Sum-rule bounds on the Van Vleck susceptibility of H₂AlSH

H₂AlSH has a symmetric H₂Al–S unit in the yz plane, with z pointing from Al to S, and H′ turned about z by τ from the +y side. It has Al–H = 1.58 Å, Al–S = 2.20 Å, S–H′ = 1.35 Å, ∠HAlS = 118°, ∠AlSH′ = 95° and τ = 0°. Ĥ is the Coulomb Hamiltonian of 8 electrons (24 more are frozen) in 8 orbitals: 11a′² 12a′² 13a′² 3a″² of Hartree–Fock (RHF) in aug-cc-pVDZ, and the 4 virtual combinations spanning their coupled response to a magnetic field along x. Its rounded integrals define a finite-basis problem, not the continuum one. Energies are in Eh, with totals counted from E(RHF) = −641.232 Eh. The Fock levels are 11a′ −0.531 (46% on S), 12a′ −0.443 (62% on H), 13a′ −0.423 (62% on S), 3a″ −0.385 (94% on S), v₁ 0.186, v₂ 0.274, v₃ 0.366 and v₄ 0.378. Percentages are uncertified weights of orbitals on sets of like atoms and, below, of vectors in excitations i → a of the RHF determinant (only the largest are listed).

ψ is the lowest of 924 ¹A′ states (in Cs). An excited state n, at ω above it, has strength s = |⟨n|L_x|ψ⟩|², with the electrons' angular momentum taken about the centre of nuclear charge. Bound ξ_xx = ½Σs/ω in atomic units, from the sums m_k = Σsωᵏ, which are expectation values in ψ, and a sharp floor under ω. Bounds are rounded outwards. Widths are taken from the printed bounds; other table entries, intermediate steps and diagnostics use unrounded values.

L_x takes ψ into 923 excited ¹A′ states, as 33% 12a′ → v₁, 15% 11a′ → v₂ and 13% 13a′ → v₁. The lowest (79% 13a′ → v₁) has ω ≥ Δ = 0.382. Both ψ and Δ come from an untimed diagonalization, and are then verified. The sums are m₀ = 18.2818, m₁ = 8.59541, m₂ = 4.28718 and m₃ = 2.28645. Putting every ω at Δ gives Unsöld's ξ_xx ≤ ½m₀/Δ = 9.1409/0.382 ≈ 24.0. The mean is a₁ = m₁/m₀ = 0.47016, so by convexity ξ_xx ≥ 9.1409/0.47016 ≈ 19.4. With the variance b₁² = m₂/m₀ − a₁² ≈ 0.01345, the worst case is a 2×2 matrix with elements a₁, b₁ and a* that has one level at Δ. That needs a* = 0.382 + 0.01345/(0.47016 − 0.382) ≈ 0.5346, so ξ_xx ≤ 9.1409/(0.47016 − 0.01345/0.5346) ≈ 20.6. From m₃ the true element is a₂ ≈ 0.6308, and 9.1409/(0.47016 − 0.01345/0.6308) ≈ 20.365 is a lower bound again. In general the sums through m_2k fix k Lanczos steps, and ξ_xx = ½m₀/(a₁ − b₁²/(a₂ − b₂²/…)). As the derivatives of 1/ω alternate in sign, this is too low when cut off after a_k (Gauss), and too high when closed by the a* that puts a pole at Δ (Radau):
k | a_k | b_k | a* | ξ_xx ≥ | ≤ | width/middle
1 | 0.4702 | 0.1160 | 0.5346 | 19.4 | 20.6 | 6.0%
2 | 0.6308 | 0.2243 | 0.9047 | 20.365 | 20.460 | 0.47%
3 | 1.336 | 0.3387 | 0.6482 | 20.427 | 20.438 | 0.054%
4 | 1.260 | 0.4961 | 0.7845 | 20.4322 | 20.4340 | 0.0088%

The 4 steps take 6 ms. At k = 2, Gauss puts the rounded strengths 14.35 at 0.409 and 3.94 at 0.692, and Radau 10.86 at 0.382, 7.23 at 0.587 and 0.19 at 1.036. The uncertified spectrum's main lines are 5.13 at 0.383 (79% 13a′ → v₁), 6.86 at 0.399 (84% 12a′ → v₁) and 4.09 at 0.629 (40% 11a′ → v₂). Radau's pole at Δ gives 69% of its bound, and the real level 33% of ξ_xx. The upper side has 28% of the unrounded slack.

For comparison, coupled Hartree–Fock with all electrons and all of aug-cc-pVDZ gives ξ_xx = 25.4 (uncertified).